Confining the equilibrium size of ¹A₁ in two electrons on five charges 2/3 (fan of three triangles)

Two electrons move in the continuum around fixed point charges: X(2), X(3), X(4) and X(5) follow each other at steps of 60° on a circle of radius R about X(1). In atomic units Ĥ = h₁ + h₂ + 1/r₁₂ + C/R, with h = −∇²/2 − (2/3)/r_X(1) − (2/3)/r_X(2) − (2/3)/r_X(3) − (2/3)/r_X(4) − (2/3)/r_X(5). Here C/R is the centres' exact repulsion, so C is 7·(4/9)/1 + 2·(4/9)/1.732 + (4/9)/2 ≈ 3.847. The point group is C2v, with X(1) at (0, 0, −0.35)R, X(2) at (0, 1.00, −0.35)R and X(3) at (0, 0.50, 0.52)R and the others placed by symmetry. E(R) is the lowest level in ¹A₁ (totally symmetric). Where is its minimum, with the shape held fixed?

Bounds are rounded outwards (lower ones down, upper ones up), C is rounded down in the bound for small R, and each chord's constant term comes from its rounded slope. Gaps and percentages come from the printed numbers, and the gaps are rounded up.

At each size, h is replaced by certified lower bounds on its levels, and 1/r₁₂ by the smaller (Q r₁₂ Q)⁻¹ on a set Q of orbital pairs. That is Bazley's lower bound on E, and it also gives a ρ below the next level. A normalized ψ of K correlated Gaussians gives the upper bound λ, with residual r = (Ĥ − λ)ψ. For a shift c that makes Ĥ + c positive, (Ĥ − E)(Ĥ − ρ)/(Ĥ + c) ≥ 0. This weighted form of Temple's inequality puts E within the gap μ(ρ + c)/(ρ − λ) of λ, for a certified μ ≥ ⟨r|(Ĥ + c)⁻¹|r⟩, rounded up far enough to cover the rounding of λ. An uncertified scan with a small basis locates the well and guides the choice of sizes. At R = 2.25, where ρ = −0.292 and c = 2.041:

K | λ | weighted gap
8 | −0.6975 | 0.0162·1.749/0.4055 ≤ 0.0699
16 | −0.7026 | 0.00546·1.749/0.4106 ≤ 0.0233
32 | −0.70447 | 0.00135·1.749/0.41247 ≤ 0.00573
64 | −0.704895 | 0.000236·1.749/0.412895 ≤ 0.001000
128 | −0.704971 | 3.07×10⁻⁵·1.749/0.412971 ≤ 0.000131
256 | −0.7049806 | 4.56×10⁻⁶·1.749/0.4129806 ≤ 0.0000194

The well's lowest upper bound is U = −0.7049806, at R = 2.25. Other sizes, each with its own c, can do with fewer Gaussians where they lie well above that:

R | Bazley | ρ | K | λ | weighted gap | best lower bound L | seconds
1.1 | −0.4023 | 0.533 | 8 | −0.3661 | 0.0154·3.537/0.8991 ≤ 0.0606 | −0.4023 | 7.5
1.85 | −0.7050 | −0.163 | 64 | −0.688258 | 0.000202·2.458/0.525258 ≤ 0.000946 | −0.689204 | 14
2.16 | −0.7175 | −0.270 | 256 | −0.7043850 | 4.52×10⁻⁶·1.8/0.4343850 ≤ 0.0000188 | −0.7044038 | 90
2.225 | −0.7174 | −0.286 | 256 | −0.7049489 | 4.46×10⁻⁶·1.756/0.4189489 ≤ 0.0000187 | −0.7049676 | 85
2.25 | −0.7173 | −0.292 | 256 | −0.7049806 | 4.56×10⁻⁶·1.749/0.4129806 ≤ 0.0000194 | −0.7050000 | 85
2.268 | −0.7170 | −0.296 | 256 | −0.7049449 | 4.61×10⁻⁶·1.738/0.4089449 ≤ 0.0000196 | −0.7049645 | 80
2.34 | −0.7158 | −0.312 | 256 | −0.7043543 | 4.73×10⁻⁶·1.695/0.3923543 ≤ 0.0000205 | −0.7043748 | 79
2.75 | −0.7002 | −0.376 | 64 | −0.69142 | 0.000262·1.516/0.31542 ≤ 0.00126 | −0.69268 | 14
5 | −0.5799 | −0.469 | 16 | −0.5699 | 0.00748·1.312/0.1009 ≤ 0.0973 | −0.5799 | 8.7
11 | −0.4675 | −0.452 | 8 | −0.4634 | 0.00318·1.669/0.0114 ≤ 0.4656 | −0.4675 | 7.3
23 | −0.4539 | −0.446 | 8 | −0.441 | no bound | −0.4539 | 19

Scaling lengths by R turns R²Ĥ into a kinetic energy plus R times a fixed potential, so R²E is concave and lies above its chords. Between sizes a and b, R²(E − U) is therefore at least its own chord less |U|(R − a)(b − R). Give each size with L > U the reach w = R√((L − U)/|U|), rounded down. By Cauchy–Schwarz, E stays above U between two sizes whose reaches add up to more than the step between them:

R | L − U | w | w + next w, against the step
1.1 | 0.3026806 | 0.72 | 0.996 > 0.75
1.85 | 0.0157766 | 0.276 | 0.3377 > 0.31
2.16 | 0.0005768 | 0.0617 | 0.07125 > 0.065
2.225 | 0.0000130 | 0.00955 | —
2.25 | −0.0000194 | no reach | —
2.268 | 0.0000161 | 0.0108 | 0.0793 > 0.072
2.34 | 0.0006058 | 0.0685 | 0.4315 > 0.41
2.75 | 0.0123006 | 0.363 | 2.463 > 2.25
5 | 0.1250806 | 2.1 | 8.48 > 6
11 | 0.2374806 | 6.38 | 20.08 > 12
23 | 0.2510806 | 13.7 | —

For small R, uniting the centres and dropping the electrons' repulsion (1s², charge 10/3) gives E ≥ −100/9 + 3.8465/R, which is at least 1.71 up to R = 0.3. Its reach there is 0.555, and 1.275 > 0.8 joins it to R = 1.1. For large R, the lowest level of h is above −0.3383 at R = 23 and never falls on stretching (Lieb and Simon), so from there on E ≥ −0.6766 > U. Over all R, then, E is lowest between R = 2.225 and 2.268 (±0.96%). The chords there, rounded down to R²E ≥ 3.5438424 − 3.1612911R and 3.5747894 − 3.1750453R, keep E above −0.705009 and −0.705001, so that minimum is in [−0.705009, −0.7049806]. The minimum is between 0.2605361 and 0.260565 below separated centres with one 1s electron on a charge 2/3 and one 1s electron on another charge 2/3 (−2/9 − 2/9 = −4/9), a depth known to ±0.0055%. Other ways of breaking up, or of changing shape, may lie lower. Bazley's bounds alone first exceed U at R = 1.1 and 2.75, going outwards.